Random isotopes in a harmonic body-centred tetragonal lattice: the zero-point energy

Atoms of mass 1 on the infinite body-centred tetragonal lattice (square layers, each site above the centre of a square) have one displacement x each. A site has 4 in-plane bonds and 8 interlayer bonds. A bond costs ½K(x_i − x_j)², with K = 2 (in-plane) and 1 (interlayer). Independently, with probability 1/2, each atom has its mass multiplied by 1/2.
Bound the quantum ground-state energy per atom, e, with ħ = 1.

Bounds and ranges, including those in percent, are rounded outwards (lower ends down, upper ends up). Gaps and other percentages come from the printed bounds.

Let ξ = 1 or 2 be the factor on an atom's inverse mass, so that ξ_k = ⟨ξᵏ⟩ = 3/2, 5/2, 9/2, 17/2. With D the force-constant matrix in mass-weighted coordinates, e = ½ tr √D per atom. This is 1.968239 to 1.968271 if every ξ = 1, and 2.783510 to 2.783555 if every ξ = 2. It is jointly concave in the ξ's and, as a trace norm, jointly convex in their square roots. By Jensen's inequality, the uniform crystal with ξ = 3/2 gives e ≤ 2.41063, and that with ξ = 1.457 ≤ ⟨√ξ⟩² gives e ≥ 2.37578. The latter is also the energy of two pure domains, up to rounding, and in that form e ≥ 1/2 × 1.968239 + 1/2 × 2.783510 ≥ 2.37587.

At most μ₀ = 1 mode per atom can have ω > 0. The moments μ_k = tr Dᵏ per atom are sums over closed walks on the atoms. Staying has the weight 16/m, and stepping along a bond −K/m. Using one atom j times brings a factor ξ_j:
μ₁ = 16ξ₁ = 24
μ₂ = 256ξ₂ + 24ξ₁² = 694
μ₃ = 4096ξ₃ + 1152ξ₁ξ₂ − 96ξ₁³ = 22428
μ₄ = 65536ξ₄ + 24576ξ₁ξ₃ + 12360ξ₂² − 5136ξ₁²ξ₂ + 864ξ₁⁴ = 775678

Now 2e sums ω over the modes, and μ_k sums ω²ᵏ. By Hölder's inequality, e ≤ ½√(μ₀μ₁) ≤ 2.4495 and e ≥ ½√(μ₁³/μ₂) ≥ 2.2315. Polynomials that are nonnegative for ω ≥ 0 and have no odd power beyond ω, summed over the modes, do better:
(ω − 4)²(ω − 6)²(ω² + 20ω + 124) = ω⁶ − 128ω⁴ + 9328ω² − 48000ω + 71424 ≥ 0, so 96000e ≤ 71424μ₀ + 9328μ₁ − 128μ₂ + μ₃, or e ≤ 2.3843.
ω(ω − 4)²(ω − 6)²(31ω³ + 620ω² + 4444ω + 12000) = 31ω⁸ − 3368ω⁶ + 137968ω⁴ − 3200256ω² + 6912000ω ≥ 0, so 13824000e ≥ 3200256μ₁ − 137968μ₂ + 3368μ₃ − 31μ₄, or e ≥ 2.3544.

Such polynomials with n double roots need the moments up to μ_2n, and the best roots are Gauss nodes. The moments are exact, from an expansion in the fluctuations of ξ with the listed number of terms.
n | μ_2n/μ_(2n−1) | terms | e ≥ | e ≤ | gap/upper bound | seconds from n − 1 to n
2 | 34.6 | 1718 | 2.3551 | 2.3837 | 1.2% | 0.005
3 | 37.1 | 25042 | 2.3694 | 2.3787 | 0.39% | 0.04
4 | 38.5 | 339188 | 2.37383 | 2.37728 | 0.15% | 0.7
The moments haven't caught up with the lower bound from uniform crystals, and 2.37587 ≤ e ≤ 2.37728.

The random mixture lies at most 0.060% above two pure domains. At other probabilities, with n = 3 or the domains for the lower bound:
probability | μ₁ | μ₂ | e ≥ | e ≤ | excess over domains
0.1 | 17.6 | 361.84 | 2.04976 (domains) | 2.05175 | at most 0.097%
0.25 | 20 | 485.5 | 2.17205 (domains) | 2.17451 | at most 0.12%
0.75 | 28 | 905.5 | 2.57969 (domains) | 2.58200 | at most 0.090%
0.9 | 30.4 | 1033.84 | 2.70198 (domains) | 2.70377 | at most 0.067%